Effective mass along ∇x from the ground state's density, in a tetragonal lattice with space group P4/nnc

In the infinite continuum, H = −∇² + (∇²√ρ)/√ρ has ground state √ρ, where

ρ = 1 − 0.4 C₁ − 0.5 C₂
C₁ = sin x sin z + sin y sin z
C₂ = sin 2x cos y sin 2z − cos x sin 2y sin 2z

The coordinates are the phases of the reciprocal basis vectors, in which ∇² = ∂x² + ∂y² + 0.75∂z². For small k along ∇x the lowest band is φ|k|². Bound φ = m/m*, which is also a mean-field condensate's superfluid fraction at this density.

Bounds and percentage ranges are rounded outwards (lower limits down, upper ones up). Percentages come from the printed numbers.

For periodic u, the state √ρ exp(iκ(x + u)) has energy κ²J, where J = ⟨ρ|∇(x + u)|²⟩ is a mean over the cell. The best u is exact to order κ², so φ = min J. Subdividing the cell proves 0.19 ≤ ρ ≤ 1.81, so φ ≥ 0.19. By Cauchy–Schwarz, any conserved current also gives a lower bound. A uniform one gives φ ≥ 1/⟨1/ρ⟩ ≥ 0.81, and straight streamlines (Leggett) the mean of each line's harmonic mean, φ ≥ 0.87. At fixed x, ρ averages to 1, so no u(x) improves on φ ≤ 1.

Any u has a residual r = ∇·ρ∇(x + u), and correcting it would lower J by exactly ⟨r (−∇·ρ∇)⁻¹ r⟩. Replacing ρ there by its extremes puts the minimum between J − R/0.19 and J − R/1.81, where R = ⟨r (−∇²)⁻¹ r⟩. These 31 waves are needed, with −∇²f = tf:

wave | t | mean square
f₁ = cos x sin z | 1.75 | 1/4
f₂ = cos 2x cos y sin 2z | 8 | 1/8
f₃ = sin x sin 2y sin 2z | 8 | 1/8
f₄ = cos x sin y | 2 | 1/4
f₅ = sin x cos y cos z | 2.75 | 1/8
f₆ = sin 2x | 4 | 1/2
f₇ = sin 2y cos z | 4.75 | 1/4
f₈ = cos x sin y cos 2z | 5 | 1/8
f₉ = sin 2x cos 2z | 7 | 1/4
f₁₀ = cos 2x sin 2y cos z | 8.75 | 1/8
f₁₁ = sin x cos y cos 3z | 8.75 | 1/8
f₁₂ = cos 3x sin y | 10 | 1/4
f₁₃ = cos x sin 3y | 10 | 1/4
f₁₄ = sin 3x cos y cos z | 10.75 | 1/8
f₁₅ = sin x cos 3y cos z | 10.75 | 1/8
f₁₆ = sin 2y cos 3z | 10.75 | 1/4
f₁₇ = cos x sin y cos 4z | 14 | 1/8
f₁₈ = cos 2x sin 2y cos 3z | 14.75 | 1/8
f₁₉ = sin 4x | 16 | 1/2
f₂₀ = sin 2x cos 4z | 16 | 1/4
f₂₁ = sin 3x cos y cos 3z | 16.75 | 1/8
f₂₂ = sin x cos 3y cos 3z | 16.75 | 1/8
f₂₃ = cos 3x sin 3y | 18 | 1/4
f₂₄ = sin 4x cos 2y | 20 | 1/4
f₂₅ = sin 2x cos 4y | 20 | 1/4
f₂₆ = cos 3x sin y cos 4z | 22 | 1/8
f₂₇ = cos x sin 3y cos 4z | 22 | 1/8
f₂₈ = sin 4x cos 4z | 28 | 1/4
f₂₉ = cos 3x sin 3y cos 4z | 30 | 1/8
f₃₀ = sin 4x cos 2y cos 4z | 32 | 1/8
f₃₁ = sin 2x cos 4y cos 4z | 32 | 1/8

∇x·∇C₁ = f₁ and ∇x·∇C₂ = 2 f₂ + f₃. So u = 0 has r = −0.4 f₁ − f₂ − 0.5 f₃ and R = 0.4²×(1/4)/1.75 + 1²×(1/8)/8 + 0.5²×(1/8)/8 ≈ 0.04239, giving 0.776 ≤ φ ≤ 0.977, which gains nothing from below. Next vary u in f₁, f₂ and f₃.

−∇·(C₁∇f₁) = (1/2) f₄ + (1/2) f₆ − (5/4) f₈ − (7/8) f₉
−∇·(C₂∇f₁) = −(7/16) f₅ + (3/16) f₇ − (5/16) f₁₀ − (5/16) f₁₁ + (9/16) f₁₄ + (9/16) f₁₆ + (17/16) f₁₈ − (21/16) f₂₁
−∇·(C₁∇f₂) = −(9/8) f₅ + (15/8) f₁₀ + (15/8) f₁₁ + (17/8) f₁₄ − (21/8) f₁₈ − (23/8) f₂₁
−∇·(C₂∇f₂) = −(1/8) f₄ − (5/8) f₁₂ − (5/8) f₁₃ + (7/8) f₁₇ + f₁₉ − (9/8) f₂₃ + (5/4) f₂₄ + (11/8) f₂₆ + (11/8) f₂₇ − (7/4) f₂₈ + (15/8) f₂₉ − 2 f₃₀
−∇·(C₁∇f₃) = (9/8) f₅ + (11/8) f₇ − (15/8) f₁₀ − (15/8) f₁₁ − (17/8) f₁₅ − (17/8) f₁₆ + (21/8) f₁₈ + (23/8) f₂₂
−∇·(C₂∇f₃) = (1/8) f₄ − (1/4) f₆ − (5/8) f₁₂ + (5/8) f₁₃ − (7/8) f₁₇ + f₂₀ − (9/8) f₂₃ + (5/4) f₂₅ + (11/8) f₂₆ − (11/8) f₂₇ + (15/8) f₂₉ − 2 f₃₁

With coefficients c₁, c₂ and c₃, J = 1 + 0.2 c₁ + 0.25 c₂ + 0.125 c₃ + 0.4375 c₁² + c₂² + c₃². Near its minimum, u = −0.23 f₁ − 0.12 f₂ − 0.06 f₃ has J ≈ 0.9576 and
r = 0.0025 f₁ − 0.04 f₂ − 0.02 f₃ − 0.04225 f₄ + 0.0773125 f₅ − 0.0385 f₆ − 0.0545625 f₇ + 0.115 f₈ + 0.0805 f₉ − 0.0090625 f₁₀ − 0.0090625 f₁₁ + 0.05625 f₁₂ + 0.01875 f₁₃ − 0.1666875 f₁₄ + 0.051 f₁₅ − 0.0136875 f₁₆ − 0.02625 f₁₇ − 0.0591875 f₁₈ − 0.06 f₁₉ − 0.03 f₂₀ + 0.2889375 f₂₁ − 0.069 f₂₂ + 0.10125 f₂₃ − 0.075 f₂₄ − 0.0375 f₂₅ − 0.12375 f₂₆ − 0.04125 f₂₇ + 0.105 f₂₈ − 0.16875 f₂₉ + 0.12 f₃₀ + 0.06 f₃₁.
Then R ≈ 0.003314 (its largest parts being 19% from f₂₁, 10% from f₈ and 9.7% from f₁₄), so 0.940 ≤ φ ≤ 0.956. The best u has the symmetry of ∇x·∇ρ, and all such waves up to a cutoff give:

symmetrized waves in u | J ≤ | φ ≥ | φ ≤ | width/(1 − φ) | time
14 with t ≤ 8 | 0.9561 | 0.9449 | 0.9549 | 21% | 10 ms
31 with t ≤ 13.75 | 0.9555 | 0.9468 | 0.9546 | 17% | 2 ms
71 with t ≤ 23.75 | 0.9541 | 0.9513 | 0.9538 | 5.4% | 11 ms
159 with t ≤ 40.75 | 0.95351 | 0.95304 | 0.95346 | 0.90% | 19 ms
350 with t ≤ 69.75 | 0.953391 | 0.953328 | 0.953384 | 0.12% | 26 ms

So 1.048895 ≤ m*/m ≤ 1.048957. Second order in ρ − 1 gives 1 − 0.04239, which is provably too high, by 9.0% to 9.2% of 1 − φ. Along ∇z, φ lies in [0.9371, 0.9373], so that direction is heavier.

Changing the modulation gives:

ρ | second order | certified φ
1 − 0.2 C₁ − 0.25 C₂ | 0.9894 | [0.9891, 0.9892]
1 − 0.5 C₂ | 0.9805 | [0.9793, 0.9794]
1 − 0.4 C₁ | 0.9771 | [0.9758, 0.9759]